Rydberg blockade on a 14-site fragment of the face-centred cubic lattice, at detuning Δ = 1.5

Among 14 atoms, the blockaded pairs are the path 1–2–…–7, the path 8–9–…–14, 1–3, 1–4, 2–4, 4–6, 4–7, 5–7, 5–8, 5–9, 6–8, 6–10, 7–9, 7–10, 8–10, 8–11, 9–11, 11–13, 11–14, 12–14. No such pair may be doubly excited. In units of half the Rabi frequency, H = −Σ σˣᵢ − Δk on the allowed configurations, where k counts excited atoms and Δ = 1.5. Bound the lowest energy E₀.

Bounds, including those on Hψ/ψ, ⟨k⟩ and the cliques' levels, are rounded outwards (lower ones down, upper ones up). Widths come from the printed bounds.

Keeping the blockade only inside the cliques {1,2,3}, {4,5,6,7}, {8,9,10,11}, {12,13,14} enlarges the space, which can only lower the energy. Each clique is then a superatom whose drive grows as √size, with lowest level −(1.5 + √(2.25 + 4×4))/2 > −2.887 and −(1.5 + √(2.25 + 4×3))/2 > −2.638, so E₀ ≥ −2×2.887 − 2×2.638 = −11.05.

Off-diagonal elements are ≤ 0, so E₀ ≥ min Hψ/ψ for any ψ > 0 (Barta). The N(k) configurations with k excitations leave at most F(k) atoms free to be excited. Take ψ = 0.79ᵏ. Then Hψ/ψ (last column) is lowest for an excited set that leaves the most free:
k | N | such a set | its free atoms | F | −k/0.79 − 1.5k − 0.79F ≥
0 | 1 | {} | {1…14} | 14 | −11.06
1 | 14 | {1} | {5…14} | 10 | −10.67
2 | 61 | {1,12} | {5…10} | 6 | −10.28
3 | 90 | {1,5,10} | {12,13,14} | 3 | −10.67
4 | 27 | {1,5,10,12} | {} | 0 | −11.07
So this ψ gives E₀ ≥ −11.07. From above, ψ = 0.85ᵏ weights the rows by N×0.7225ᵏ ≈ 1, 10.1, 31.8, 33.9, 7.36. The unrounded weights give ⟨k⟩ ≥ 2.433, so E₀ ≤ −(1.5 + 2/0.85)⟨k⟩ ≤ −9.37.

Now let ψ be any function of k. Barta gives E₀ ≥ −10.64 if every ratio r(k) = ψ(k+1)/ψ(k) has F(k)r(k) ≤ 10.64 − 1.5k − k/r(k−1). Rounding each down:
  r(0) = 10.64/14 → 0.76
  r(1) = (10.64 − 1.5 − 1/0.76)/10 → 0.782
  r(2) = (10.64 − 3 − 2/0.782)/6 → 0.847
  r(3) = (10.64 − 4.5 − 3/0.847)/3 → 0.866
and finally 10.64 − 6 − 4/0.866 ≈ 0.021 ≥ 0. This is a tridiagonal eigenproblem with squared off-diagonals (k+1)F(k) = 14, 20, 18, 12. Rayleigh's upper bound replaces F(k) by its mean (k+1)N(k+1)/N(k), giving 14, 2²×61/14 ≈ 17.4, 3²×90/61 ≈ 13.3, 4²×27/90 ≈ 4.80.

Or each excited atom brings its own factor:
atoms | neighbours | factor | true occupation ≈
1, 2, 3, 12, 13, 14 | 1: {2,3,4} | 0.85 | 0.23
5…10 | 5: {4,6,7,8,9} | 0.85 | 0.21
4, 11 | 4: {1,2,3,5,6,7} | 0.26 | 0.01
Of the 193 configurations, none is worse than the first of these three:
  none excited, all free: −12×0.85 − 2×0.26 ≥ −10.720
  {4} excited, {8…14} free: −1.5 − 1/0.26 − 6×0.85 − 0.26 ≥ −10.707
  {1,7,8,12} excited, none free: −6 − 4/0.85 ≥ −10.706
So E₀ ≥ −10.720, against −11.07 with one factor.

Barta's and Rayleigh's bounds, each optimized separately, with parameters counted after symmetry and widths relative to the 3.7053 that driving provably gains below −6:
  ψ(k), from the two tridiagonal eigenvalues (4 parameters): [−10.6348, −9.4417], 32%
  a factor per excited atom (3 parameters): [−10.7100, −9.5645], 31%
  × a function of k (6 parameters): [−10.5764, −9.5986], 26%
  × a factor per free atom (8 parameters): [−9.7592, −9.7033], 1.5%
  × second-neighbour pair factors (9 parameters): [−9.7120, −9.7053], 0.18%
  eigenvector (all 193 configurations): [−9.7054, −9.7053]

Elsewhere ψ(k) gives [−2.91, −2.78] at Δ = −4, [−7.15, −6.43] at Δ = 0, [−12.06, −10.75] at Δ = 2 and [−80.60, −80.24] at Δ = 20. For large Δ the ends approach −4Δ − 12/Δ and −4Δ − 4.80/Δ.